Ising model on the lattice of coupled ladders, with J₁, J₁′, J₂, W and h

The infinite lattice of coupled ladders has sites (0,0), (3,0), repeated with periods (0,3) and (7,0), with metric R² = x² + y². Each site has a spin σ = ±1, and H = Σ J σᵢσⱼ + Σ W σᵢσⱼσₖ − Σ h σᵢ, counting each pair once, with couplings labelled by symmetry class. W acts on every image of the right triangle (−4,0), (0,0), (0,3) (2 per site).

class | R² | example | pairs per site
1 | 9 | (0,0) to (0,3) | 1
1′ | 9 | (0,0) to (3,0) | 1/2
2 | 16 | (−4,0) to (0,0) | 1/2

Bound the ground-state energy per site, E₀, for (J₁, J₁′, J₂, W, h) = (3, 1, 1, 1, 8), (3, −2, 1, 1, 1) and (−20, 4, −5, 1, 1).

With spatial averages M = ⟨σ⟩, C = ⟨σᵢσⱼ⟩ and T = ⟨σᵢσⱼσₖ⟩, the energy per site is E = J₁C₁ + (1/2)J₁′C₁′ + (1/2)J₂C₂ + 2WT − hM. An inequality that holds in every state of a small cluster can be averaged over all the cluster's symmetry images. That makes it a linear constraint on these moments in any configuration, periodic or not. Below, a, b, c, … are the values on a cluster's sites, in order, and brackets give the classes of their pairs. Each step adds a constraint that the last optimum violates, and minimizes E again. The steps were picked from a wider search, with the final certificate known.

For (3, 1, 1, 1, 8), E = −8M + 3C₁ + (1/2)C₁′ + (1/2)C₂ + 2T. Term by term, E ≥ −14 at the moments (M, C₁, C₁′, C₂, T) = (1, −1, −1, −1, −1).
On the pair a (0,0), b (0,3) [in class 1], L₁ = ⟨(1−a)(1−b)⟩ = 1 − 2M + C₁ ≥ 0. It was −2 at the last optimum; now linear programming gives E ≥ −8 at (1, 1, −1, −1, −1).
On (−4,0), (0,0) [in class 2], L₂ = ⟨(1−a)(1−b)⟩ = 1 − 2M + C₂ ≥ 0. It was −2; now E ≥ −7 at (1, 1, −1, 1, −1).
On (0,0), (3,0) [in class 1′], L₃ = ⟨(1−a)(1−b)⟩ = 1 − 2M + C₁′ ≥ 0. It was −2; now E ≥ −6 at (1, 1, 1, 1, −1).
On the right triangle a (−4,0), b (0,0), c (0,3) [ab in class 2; abc in T], ⟨(1−a)(1+b)(1−c) + (1+a)(1−b)(1−c)⟩ = 2 − 2M − 2C₂ + 2T, so L₄ = 1 − M − C₂ + T ≥ 0. It was −2, but (1/3, −1/3, −1/3, −1/3, −1) still reaches −6.
On the rectangle a (−4,0), b (0,0), c (−4,3), d (0,3), add these lines, whose means follow the arrows:
  ac + bd → 2C₁
  abc + abd + acd + bcd → 4T
Over 2⁴ states the least sum is −2, so L₅ = 1 + C₁ + 2T ≥ 0. It was −4/3; now E ≥ −5 at (1/2, 0, 0, 0, −1/2).
The certificate is E + 5 = (9/4)L₁ + L₂ + (1/2)L₃ + (1/2)L₄ + (3/4)L₅, in which no term is negative. From above, a search of periodic cells suggests σ = −1 only where 2x + 7y ≡ 6 mod 14 (4-site cell). Per cell 2 of 4, 1 of 2 and 1 of 2 pairs are antiparallel, which matches the optimum, so E₀ = −5.
Relative to the ordering energy (a uniformly random configuration’s energy minus this one’s), 5, the gap went 180%, 60%, 40%, 20%, 20%, 0, and dropping one constraint reopens it to 60% (L₁), 40% (L₂), 10% (L₃), 20% (L₄) or 20% (L₅). For general couplings the multipliers are (6J₁ − J₁′ − J₂ − 6W + h)/8 on L₁, (J₂ + 2W + h − 2J₁ − J₁′)/4 on L₂, J₁′/2 on L₃, (2W + h − 2J₁ − J₁′ − J₂)/4 on L₄ and (2J₁ + J₁′ + J₂ + 6W − h)/8 on L₅. Varying h alone, the proof holds for 6 ≤ h ≤ 14. Below 6 the structure is beaten by σ = −1 only where 2x + 7y ≡ 0, 13 mod 14 (4-site cell), with moments (0, −1, −1, −1, 0). Above 14 it is beaten by σ = +1 everywhere, with moments (1, 1, 1, 1, 1).

For (3, −2, 1, 1, 1), E = −M + 3C₁ − C₁′ + (1/2)C₂ + 2T. With L₁ to L₅, E ≥ −9/2 at (0, −1, 1, −1, 0).
The certificate is E + 9/2 = (1/2)L₁ + L₅ + (3/2)(1 + C₁) + (1 − C₁′) + (1/2)(1 + C₂). Take σ = −1 only where x + 7y ≡ 0, 3 mod 14 (4-site cell). Per cell 4 of 4, 0 of 2 and 2 of 2 pairs are antiparallel, which matches the optimum, so E₀ = −9/2.
Relative to the ordering energy, 9/2, dropping one constraint reopens the gap to 44% (L₅). Dropping just L₁ costs nothing. The simpler choice of σ = +1 everywhere has moments (1, 1, 1, 1, 1), so the certificate's nonzero terms are L₅ = 4, 1 + C₁ = 2 and 1 + C₂ = 2, and it lies 4 + (3/2)·2 + (1/2)·2 = 8 above the lower bound.

For (−20, 4, −5, 1, 1), E = −M − 20C₁ + 2C₁′ − (5/2)C₂ + 2T. With L₁ to L₅, E ≥ −51/2 at (−1, 1, −1, 1, −1).
On the sites of L₃, L₆ = ⟨(1+a)(1+b)⟩ = 1 + 2M + C₁′ ≥ 0. It was −2; now E ≥ −49/2 at (0, 1, −1, 1, 0).
The certificate is E + 49/2 = 2L₄ + (1/2)L₆ + 20(1 − C₁) + (3/2)(1 + C₁′) + (1/2)(1 − C₂). Take σ = −1 only where x ≡ 0 mod 2 (4-site cell). Per cell 0 of 4, 2 of 2 and 0 of 2 pairs are antiparallel, which matches the optimum, so E₀ = −49/2.
Relative to the ordering energy, 49/2, the gap went 4.1%, 0, and dropping one constraint reopens it to 8.2% (L₄) or 4.1% (L₆). As T = L₄ + (1/2)L₆ − (1/2)(1 + C₁′) − (1 − C₂), any configuration within ε of E₀ has −2ε ≤ T ≤ ε.

The searches whose results were kept took 0.5 s.